A donor in a parabolic wire

The confinement has ω_x = 0.1 and ω_y = 0.5. In effective atomic units and without spin, H = ½p² + 0.005x² + 0.125y² − 1/r. Enclose E, the lowest level with odd parity under x → −x, even parity under y → −y and even parity under z → −z, in the 3D continuum.

Bounds, including intermediate ones, are rounded outwards (lower ones down, upper ones up). Gaps and percentages come from the printed numbers.

Expanded, H = H₀ − 1/r with H₀ = ½p² + 0.005x² + 0.125y². Its normal modes have Ω = 0.1 along x, with one quantum of 0.1 for the odd parity; Ω = 0.5 along y, and motion along z is free. So its spectrum in the sector starts at E₀ = 0.4.

Dropping the harmonic terms leaves the Coulomb level n = 2, so E ≥ −1/8. Giving 0.31p² to the attraction puts its level n = 2 at −0.125/0.62. Then H₀ − 0.31p² starts at 0.4·√0.38 ≥ 0.2465. Together, E ≥ 0.0448. From above, the trial function r e^(−λr) with nℓ, abs(m) = 2p, 1 has ⟨H⟩ = 0.5λ² − 0.5λ + 0.21/λ², and λ = 0.97 gives E ≤ 0.2087.

To prove E ≥ ε, show that H − ε has no negative eigenvalue. For a share t of the kinetic energy, write H − ε = [t(p² + λ²)/2 − 1/r] + W. The bracket is diagonal in the Sturmians, which are Coulomb functions with the common exponent λ and ⟨1/r⟩ = 1. Its entries are tλn − 1, with n = radial nodes + ℓ + 1, so only the first few are negative. If W ≥ 0, then W ≥ WP(PWP)⁻¹PW for any projector P (Aronszajn), and with P on a few Sturmians that leaves a finite matrix. For one function φ, with w = ⟨s, Wφ⟩ on each Sturmian s, the determinant changes sign, so that one negative eigenvalue is lifted, if ⟨φ, Wφ⟩ + Σw²/(tλn − 1) < 0. Sturmians left out of a table have w = 0.

Take t = 0.383, λ = 1.1 and ε = 0.081. Then H₀ − 0.1915p² starts at 0.4·√0.617 ≥ 0.31419. That is at least ε + tλ²/2 = 0.312715, so W ≥ 0. For the single Sturmian φ with nℓ, abs(m) = 2p, 1,
  Wφ = [1.3574/r − 0.686 + 0.005x² + 0.125y²]φ.
The table has each operator's element between s and φ at λ = 1. By scaling, w is their sum with the weights −0.686/1.1 ≈ −0.62364, 0.005/1.1³ ≈ 0.0037566 and 0.125/1.1³ ≈ 0.093914, plus 1.3574 for s = φ.
s (nℓ, abs(m)) | overlap | x² | y² | w | tλn − 1 | w²/(tλn − 1)
2p, 1 | 2 | 9 | 3 | 0.42567 | −0.1574 | −1.1512
3p, 1 | −1 | −27/2 | −9/2 | 0.15031 | 0.2639 | 0.085612
4p, 1 | 0 | 27√10/10 | 9√10/10 | 0.29936 | 0.6852 | 0.13079
4f, 3 | 0 | 6 | −6 | −0.54094 | 0.6852 | 0.42705
4f, 1 | 0 | −6√15/5 | −2√15/5 | −0.16295 | 0.6852 | 0.038752
5p, 1 | 0 | −9√5/10 | −3√5/10 | −0.070559 | 1.1065 | 0.0044994
5f, 3 | 0 | −3√2/2 | 3√2/2 | 0.19125 | 1.1065 | 0.033056
5f, 1 | 0 | 3√30/10 | √30/10 | 0.057612 | 1.1065 | 0.00300
The last column and ⟨φ, Wφ⟩ = 0.42567 add up to −0.0028 < 0. That lifts the bracket's only negative entry, so E ≥ 0.081.

A mixture φ = Σ c·s does better, at t = 0.48, λ = 0.9 and ε = 0.092. Then H₀ − 0.24p² starts at 0.4·√0.52 ≥ 0.28844. That covers ε + tλ²/2 = 0.2864. With ⟨X⟩ for ⟨s, Xφ⟩ at λ = 0.9,
  w = ⟨s, Wφ⟩ = 0.468·n·c − 0.497⟨1⟩ + 0.005⟨x²⟩ + 0.125⟨y²⟩.
s (nℓ, abs(m)) | c | ⟨1⟩ | ⟨x²⟩ | ⟨y²⟩ | w | tλn − 1 | w²/(tλn − 1)
2p, 1 | 5 | 10.000 | 43.210 | 14.403 | 1.7264 | −0.136 | −21.915
3p, 1 | 1 | −2.22222 | −43.2099 | −14.4033 | 0.49198 | 0.296 | 0.81772
4p, 1 | 0 | −1.7568 | 0 | 0 | 0.87313 | 0.728 | 1.0472
4f, 3 | 0 | 0 | 20.576 | −20.576 | −2.4691 | 0.728 | 8.3743
4f, 1 | 0 | 0 | −15.938 | −5.3127 | −0.74378 | 0.728 | 0.75990
5p, 1 | 0 | 0 | 19.324 | 6.4413 | 0.90178 | 1.16 | 0.70104
5f, 3 | 0 | 0 | 5.8198 | −5.8198 | −0.69838 | 1.16 | 0.42046
5f, 1 | 0 | 0 | −4.5080 | −1.5027 | −0.21038 | 1.16 | 0.0382
6p, 1 | 0 | 0 | −7.3038 | −2.4346 | −0.34084 | 1.592 | 0.0730
6f, 3 | 0 | 0 | −6.1728 | 6.1728 | 0.74074 | 1.592 | 0.34466
6f, 1 | 0 | 0 | 4.7815 | 1.5938 | 0.22313 | 1.592 | 0.0313
Here Σ cw = 9.124 and the last column sums to −9.307. Their total is negative, so E ≥ 0.092.

Now P takes all Sturmians with n ≤ N. The upper bound is Rayleigh–Ritz's in the same shells, with its own λ, and both are checked in interval arithmetic.
N | functions | λ | t | lower | upper | gap/binding | seconds, given λ
2 | 1 | 1.1 | 0.383 | 0.081 | 0.209 | 0.44 | 0.03
3 | 2 | 0.9 | 0.48 | 0.092 | 0.189 | 0.34 | 0.02
4 | 5 | 1.3 | 0.28 | 0.100 | 0.129 | 0.10 | 0.02
6 | 14 | 1.5 | 0.218 | 0.1078 | 0.1148 | 0.024 | 0.04
8 | 30 | 1.5 | 0.216 | 0.1105 | 0.11227 | 0.0061 | 0.05
11 | 70 | 1.5 | 0.215 | 0.11141 | 0.11176 | 0.0012 | 0.08
15 | 168 | 2 | 0.13 | 0.111616 | 0.1116428 | 9.3e-5 | 0.1
21 | 440 | 2 | 0.13 | 0.11163762 | 0.11163803 | 1.4e-6 | 1
The binding energy obeys 0.28836197 ≤ E₀ − E ≤ 0.28836238, and relative gaps use its lower end. The earlier lower bounds fall short of the best upper one by 82% (free atom), 23% (shared kinetic energy), 11% (one-function projection) and 6.8% (mixture). For a host like ZnO (mass 0.27, permittivity 8) the energy unit is 115 meV, so this level lies about 33.2 meV below E₀.

Keeping only the lowest angular momenta, at N = 15 and the same λ, with t searched afresh:
max ℓ | its weight in ψ at N = 21 (uncertified) | lower | upper
1 | 0.90056 | 0.068 | 0.184
3 | 0.08706 | 0.1017 | 0.125
5 | 0.01066 | 0.1086 | 0.1143
7 | 0.00146 | 0.11070 | 0.11215
9 | 2.2e-4 | 0.11137 | 0.11175

The best Ritz function's moments (uncertified), with the first trial's in brackets, are ⟨1/r⟩ ≈ 0.382 (0.485), ⟨x²⟩ ≈ 7.54 (4.78), ⟨y²⟩ ≈ 0.910 (1.59) and ⟨z²⟩ ≈ 3.18 (1.59).

Other levels, bounded the same way:
sector | level | lower | upper | level − E ≥ | ≤
even in x, even in y, even in z | 1 | −0.40742 | −0.40741 | −0.51906 | −0.51904
even in x, even in y, odd in z | 1 | 0.08226 | 0.08230 | −0.02938 | −0.02933
odd in x, even in y, odd in z | 1 | 0.25542 | 0.25589 | 0.14378 | 0.14426

Varying a factor on the confining frequencies:
factor | E₀ | binding at least | at most
0.3 | 0.12 | 0.20032 | 0.20033
0.7 | 0.28 | 0.25650 | 0.25651
1 | 0.4 | 0.28836 | 0.28837
1.4 | 0.56 | 0.32381 | 0.32382